Intermediate Hamiltonians for a sum of two powers in two dimensions

In the continuum in two dimensions, H = −∇² + V(r) (ħ = 1, mass ½), with V(r) = r² + r^(3/2). Bound the lowest level E with |m| = 1 and with |m| = 2, by splitting off a solvable harmonic Hamiltonian H₀ and projecting the rest on N functions. Errors, in brackets, are relative to the kinetic energy.

Bounds are rounded outwards (lower ones down, upper ones up). Errors come from the printed numbers.

Write H = H₀ + W with W > 0. By Cauchy–Schwarz, W ≥ Σ|i⟩(B⁻¹)ᵢⱼ⟨j| for any N functions, where Bᵢⱼ = ⟨i|1/W|j⟩. Bazley takes H₀'s lowest eigenstates, so the levels are bounded below by those of an N×N matrix, but capped at the first level of H₀ that is left out. Ritz's upper bound uses ⟨i|W|j⟩ in place of B⁻¹. Integrals and eigenvalues are enclosed in interval arithmetic, and errors are measured from the middle of a validated node count's interval. The tables give that matrix's lowest eigenvalue, the cap, and the resulting bounds.

For |m| = 1, 5.45843846 < E < 5.45843847, with a kinetic energy near 2.56, and the next level is between 10.453435 and 10.453437, with a kinetic energy near 4.94. The base potential r² leaves W = r^(3/2). H₀'s levels begin 4, 8 and 12, and its first two reduced radial functions are r^(3/2) e^(−r²/2) and (1 − r²/2)r^(3/2) e^(−r²/2). In the first, ⟨1/W⟩ ≈ 0.906402, whose inverse 1.10326 replaces ⟨W⟩ ≈ 1.60836. For N = 2, with normalized functions, B ≈ [[0.9064025, 0.4806925], [0.4806925, 0.8214272]] and B⁻¹ ≈ [[1.59973, −0.936149], [−0.936149, 1.76522]].
N | matrix's lowest | cap | lower | Ritz | lower, next level
1 | 5.103 | 8 | 5.10 (14%) | 5.61 (5.9%) | 8.00 (50%)
2 | 5.3990 | 12 | 5.399 (2.3%) | 5.4684 (0.39%) | 9.96 (10%)
3 | 5.44928 | 16 | 5.4492 (0.36%) | 5.45931 (0.034%) | 10.30 (3.1%)
4 | 5.45616 | 20 | 5.4561 (0.091%) | 5.45857 (0.0051%) | 10.428 (0.51%)
6 | 5.458022 | 28 | 5.45802 (0.016%) | 5.4584481 (0.00038%) | 10.4514 (0.041%)

Lowering the base to r² − 6 makes W more nearly constant, but lowers the caps. In its lowest state, ⟨1/W⟩ ≈ 0.1330056, whose inverse 7.51848 replaces ⟨W⟩ ≈ 7.60836. For N = 2, with normalized functions, B ≈ [[0.13300556, 0.013615086], [0.013615086, 0.11945652]] and B⁻¹ ≈ [[7.60724, −0.867037], [−0.867037, 8.47007]].
N | matrix's lowest | cap | lower | Ritz | lower, next level
1 | 5.5185 | 2 | 2.00 (135%) | 5.61 (5.9%) | 2.00 (171%)
2 | 5.45727 | 6 | 5.4572 (0.048%) | 5.4684 (0.39%) | 6.00 (90%)
3 | 5.457875 | 10 | 5.45787 (0.022%) | 5.45931 (0.034%) | 10.00 (9.2%)
4 | 5.458283 | 14 | 5.45828 (0.0062%) | 5.45857 (0.0051%) | 10.4518 (0.033%)
6 | 5.4584137 | 22 | 5.458413 (0.00099%) | 5.4584481 (0.00038%) | 10.45329 (0.0030%)
The cap sets the lower bound on E at N = 1.
The lowered base gives the better lower bound on E at N = 2, 3, 4 and 6.

For |m| = 2, 8.01994325 < E < 8.01994327, with a kinetic energy near 3.78, and the next level is between 12.937071 and 12.937072, with a kinetic energy near 6.13. With the base r², H₀'s levels begin 6, 10 and 14, and its first two reduced radial functions are r^(5/2) e^(−r²/2) and (1 − r²/3)r^(5/2) e^(−r²/2). In the first, ⟨1/W⟩ ≈ 0.566502, whose inverse 1.76522 replaces ⟨W⟩ ≈ 2.21149. For N = 2, with normalized functions, B ≈ [[0.566502, 0.245302], [0.245302, 0.531095]] and B⁻¹ ≈ [[2.20652, −1.01915], [−1.01915, 2.35363]].
N | matrix's lowest | cap | lower | Ritz | lower, next level
1 | 7.765 | 10 | 7.76 (6.9%) | 8.22 (5.3%) | 10.00 (48%)
2 | 7.9696 | 14 | 7.969 (1.3%) | 8.034 (0.37%) | 12.59 (5.7%)
3 | 8.01316 | 18 | 8.0131 (0.18%) | 8.0211 (0.031%) | 12.80 (2.2%)
4 | 8.01867 | 22 | 8.0186 (0.036%) | 8.02007 (0.0034%) | 12.915 (0.36%)
6 | 8.019803 | 30 | 8.01980 (0.0038%) | 8.0199495 (0.00017%) | 12.9359 (0.019%)

Lowering the base to r² − 6 makes W more nearly constant, but lowers the caps. In its lowest state, ⟨1/W⟩ ≈ 0.1233782, whose inverse 8.10516 replaces ⟨W⟩ ≈ 8.21149. For N = 2, with normalized functions, B ≈ [[0.12337824, 0.013380872], [0.013380872, 0.11307097]] and B⁻¹ ≈ [[8.210535, −0.9716386], [−0.9716386, 8.958987]].
N | matrix's lowest | cap | lower | Ritz | lower, next level
1 | 8.1052 | 4 | 4.00 (106%) | 8.22 (5.3%) | 4.00 (146%)
2 | 8.019409 | 8 | 8.000 (0.53%) | 8.034 (0.37%) | 8.00 (81%)
3 | 8.019381 | 12 | 8.01938 (0.015%) | 8.0211 (0.031%) | 12.00 (15%)
4 | 8.019812 | 16 | 8.01981 (0.0035%) | 8.02007 (0.0034%) | 12.9354 (0.027%)
6 | 8.0199294 | 24 | 8.019929 (0.00038%) | 8.0199495 (0.00017%) | 12.93695 (0.0020%)
The cap sets the lower bound on E at N = 1 and 2.
The lowered base gives the better lower bound on E at N = 2, 3, 4 and 6.